Exactly solvable pieces for the spin-1/2 Heisenberg model on the line graph of the dice lattice, J = (1, 1, 1, 1)

Spins 1/2 sit on the infinite line graph of the dice lattice (a site on each of its bonds, with two sites joined if those bonds meet). Its 2D cell has six sites (A1 to A6), and A4(−1,1) is A4 shifted by (−1,1) cells. Each cell's 21 bonds form four symmetry classes:
class 1, J₁ = 1: A1–A4(−1,1), A1–A5(0,1), A2–A3(−1,1), A2–A6(−1,0), A3–A6(0,−1), A4–A5(1,0) (making triangles)
class 2, J₂ = 1: A1–A2, A1–A6, A2–A5, A3–A4, A3–A5, A4–A6 (making hexagons)
class 3, J₃ = 1: A1–A4, A1–A5, A2–A3, A2–A6, A3–A6, A4–A5 (making triangles)
class 4, J₄ = 1: A1–A3, A2–A4, A5–A6 (making dimers)
H = Σ J Sᵢ·Sⱼ counts each bond once, with ħ = 1. Bound the ground-state energy per site, e.

Decimal bounds are rounded outwards (lower ones down, upper ones up). Gaps and percentages come from the printed numbers.

Let cₖ be the mean of ⟨S·S⟩ over class k. The classes have 1, 1, 1 and 1/2 bonds per site, so e = c₁ + c₂ + c₃ + (1/2)c₄. An operator inequality on a small piece, averaged over its symmetry copies, constrains c₁, c₂, c₃ and c₄ in any state. Minimizing e under such constraints gives a lower bound. A piece's sites are numbered as listed, and a sum of spins shares its letter with its quantum number.

Single bonds allow −3/4 ≤ c₁, c₂, c₃, c₄ ≤ 1/4, so e ≥ −21/8, with the optimum c = (−3/4, −3/4, −3/4, −3/4).

Stars.
(a) On the seven-arm star {A1, A2, A3, A4, A5, A6, A5(0,1), A4(−1,1)}, K = S₂+…+S₈ and T = S₁+K give S₁·K = (1/2)T(T+1) − (1/2)K(K+1) − 3/8, with minimum −9/4 at (K, T) = (7/2, 3) (next −7/4 at (5/2, 2), then −5/4 at (3/2, 1)). Its bonds 1–7, 1–8 (class 1), 1–2, 1–6 (class 2), 1–4, 1–5 (class 3) and 1–3 (class 4) give 2c₁ + 2c₂ + 2c₃ + c₄ ≥ −9/4, which the last optimum's −21/4 violates.
By (a), e = (1/2)(2c₁ + 2c₂ + 2c₃ + c₄) ≥ −9/8, now at c = (−1/2, −1/4, −1/4, −1/4).

Simplices.
(b) On the triangle {A1, A5(0,1), A4(−1,1)}, T = S₁+S₂+S₃ gives S₁·S₂ + S₁·S₃ + S₂·S₃ = (1/2)T(T+1) − 9/8, with minimum −3/4 at T = 1/2 (next 3/4 at 3/2). Its three bonds of class 1 give 3c₁ ≥ −3/4, which the last optimum's −3/2 violates.
(c) On the 5-site simplex {A1, A3, A4, A5, A6}, T = S₁+…+S₅ gives (the sum of all pairs' products among S₁, S₂, S₃, S₄, S₅) = (1/2)T(T+1) − 15/8, with minimum −3/2 at T = 1/2 (next 0 at 3/2, then 5/2 at 5/2). Its bonds 1–5, 2–3, 2–4, 3–5 (class 2), 1–3, 1–4, 2–5, 3–4 (class 3) and 1–2, 4–5 (class 4) give 4c₂ + 4c₃ + 2c₄ ≥ −3/2, which the last optimum's −5/2 violates.
By (b) and (c), e = (1/3)(3c₁) + (1/4)(4c₂ + 4c₃ + 2c₄) ≥ −1/4 − 3/8 = −5/8, now at c = (−1/4, 1/4, −1/4, −3/4).

Complete multipartite pieces.
(d) On the triangular bipyramid {A3, A4, A5, A1, A2}, K = S₄+S₅ and T = S₁+S₂+S₃+K give S₁·S₂ + S₁·S₃ + S₁·K + S₂·S₃ + S₂·K + S₃·K = (1/2)T(T+1) − (1/2)K(K+1) − 9/8, with minimum −7/4 at (K, T) = (1, 1/2) (next −3/4 at (0, 1/2), then −1/4 at (1, 3/2)). Its bonds 1–2, 1–3, 3–5 (class 2), 1–5, 2–3, 2–4, 3–4 (class 3) and 1–4, 2–5 (class 4) give 3c₂ + 4c₃ + 2c₄ ≥ −7/4, which the last optimum's −7/4 just meets.
They gain nothing, as c = (−1/4, 1/4, −1/4, −3/4) still satisfies all 18 inequalities kept for these pieces. The others aren't listed here.

Pieces with weighted inner bonds.
(e) On the 8-site piece {A1, A5(0,1), A4(−1,1), A2, A3, A4, A5, A6}, K = S₂+S₃, L = S₄+…+S₈, M = K+L and T = S₁+M give 6S₁·M + 2(the sum of all pairs' products among S₄, S₅, S₆, S₇, S₈) + 3S₂·S₃ = 3T(T+1) − 3M(M+1) + L(L+1) + (3/2)K(K+1) − 33/4, with minimum −39/4 at (K, L, M, T) = (0, 1/2, 1/2, 0), (0, 3/2, 3/2, 1), (1, 1/2, 3/2, 1) and (1, 3/2, 5/2, 2) (next −31/4 at (0, 5/2, 5/2, 2) and (1, 5/2, 7/2, 3)). Its three class-1, six class-2, six class-3 and three class-4 bonds, counted with their weights, give 15c₁ + 20c₂ + 20c₃ + 10c₄ ≥ −39/4, which the last optimum's −45/4 violates.
By (b) and (e), e = (1/12)(3c₁) + (1/20)(15c₁ + 20c₂ + 20c₃ + 10c₄) ≥ −1/16 − 39/80 = −11/20, now at c = (−1/4, 2/25, −13/100, −1/2).

Trial states give upper bounds.
Point the spins in a plane, with A1 at 0°, A2 at 0°, A3 at 120°, A4 at 120°, A5 at 240°, A6 at 240° in every cell. Then c₁ = (1/4)cos 120°, c₂ = (1/12)cos 0° + (1/6)cos 120°, c₃ = (1/4)cos 120° and c₄ = (1/12)cos 0° + (1/6)cos 120°, so e ≤ −1/4 = −0.25.
Or isolate the bond {A1, A3} and the square {A2, A4(−1,0), A5, A6(−1,0)}, repeated in every cell. Rotation-averaged ground states make all other bonds vanish. On {A2, A4(−1,0), A5, A6(−1,0)}, K = S₁+S₂, L = S₃+S₄ and T = K+L give K·L = (1/2)T(T+1) − (1/2)L(L+1) − (1/2)K(K+1), with minimum −2 at (K, L, T) = (1, 1, 0). So e ≤ (−3/4 − 2)/6 = −11/24 < −0.4583.

Each row keeps the pieces above it, except in the last column. Gaps run from the exact fractions above to the −11/24 of the product of pieces, relative to its magnitude.
pieces added | inequalities kept for these pieces (the strongest for each left side) | e ≥ | gap | e ≥ from these and single bonds
single bonds | 8 | −2.6250 | 473% | −2.6250
stars | 36 | −1.1250 | 145% | −1.1250
simplices | 7 | −0.6250 | 36% | −0.6250
complete multipartite pieces | 18 | −0.6250 | 36% | −1.2362
pieces with weighted inner bonds | 354 | −0.5500 | 20% | −0.5932
The last column also rests on:
  4c₂ + 3c₃ + 2c₄ ≥ −7/4, from equal weights on the triangular bipyramid {A1, A2, A3, A4, A5}
  4c₂ + 4c₃ + c₄ ≥ −7/4, from equal weights on the triangular bipyramid {A2, A4, A5, A1, A3}
  5c₁ + 2c₄ ≥ −9/4, from weights 2 (1–2, 1–3, 1–4) and 1 (3–4) on the tailed triangle {A1, A3, A5(0,1), A4(−1,1)}
  5c₁ + 2c₂ ≥ −9/4, from weights 2 (1–2, 1–3, 1–4) and 1 (3–4) on the tailed triangle {A1, A2, A5(0,1), A4(−1,1)}
  5c₁ + 2c₃ ≥ −9/4, from weights 2 (1–2, 1–3, 1–4) and 1 (3–4) on the tailed triangle {A1, A4, A5(0,1), A4(−1,1)}
  for complete multipartite pieces, e = c₁ + (1/9)(3c₂ + 4c₃ + 2c₄) + (1/9)(4c₂ + 3c₃ + 2c₄) + (1/18)(4c₂ + 4c₃ + c₄) ≥ −3/4 − 7/36 − 7/36 − 7/72 = −89/72
  for pieces with weighted inner bonds, e = (1/88)(5c₁ + 2c₄) + (1/44)(5c₁ + 2c₂) + (1/44)(5c₁ + 2c₃) + (21/440)(15c₁ + 20c₂ + 20c₃ + 10c₄) ≥ −9/352 − 9/176 − 9/176 − 819/1760 = −261/440
Of the inequalities kept in all rows together, 405 aren't printed above, as no bound in the table needs them.

So −0.5500 ≤ e ≤ −0.4583. With e ≤ −11/24, single bonds and the lettered inequalities force −0.250 ≤ c₁ ≤ −0.083.

Varying J₄ alone also uses:
  5c₁ + 2c₄ ≥ −9/4, as above
  10c₁ + 10c₂ + 10c₃ + 2c₄ ≥ −6, from weights 4 (1–2, 1–3, 1–4, 1–5, 1–6, 1–7), 2 (2–3) and 1 (4–5, 4–6, 4–7, 5–6, 5–7, 6–7) on the 7-site piece {A1, A5(0,1), A4(−1,1), A2, A4, A5, A6}
The bound is then a broken line:
J₄ | optimal c | e ≥
0 to 2/5 | (−3/20, −1/4, −1/4, 1/4) | −13/20 + (1/8)J₄
2/5 to 1 | (−1/4, −7/30, −3/20, 1/6) | −19/30 + (1/12)J₄
1 to 6/5 | (−1/4, 2/25, −13/100, −1/2) | −3/10 − (1/4)J₄
6/5 to 2 | (−3/20, 3/20, −3/20, −3/4) | −3/20 − (3/8)J₄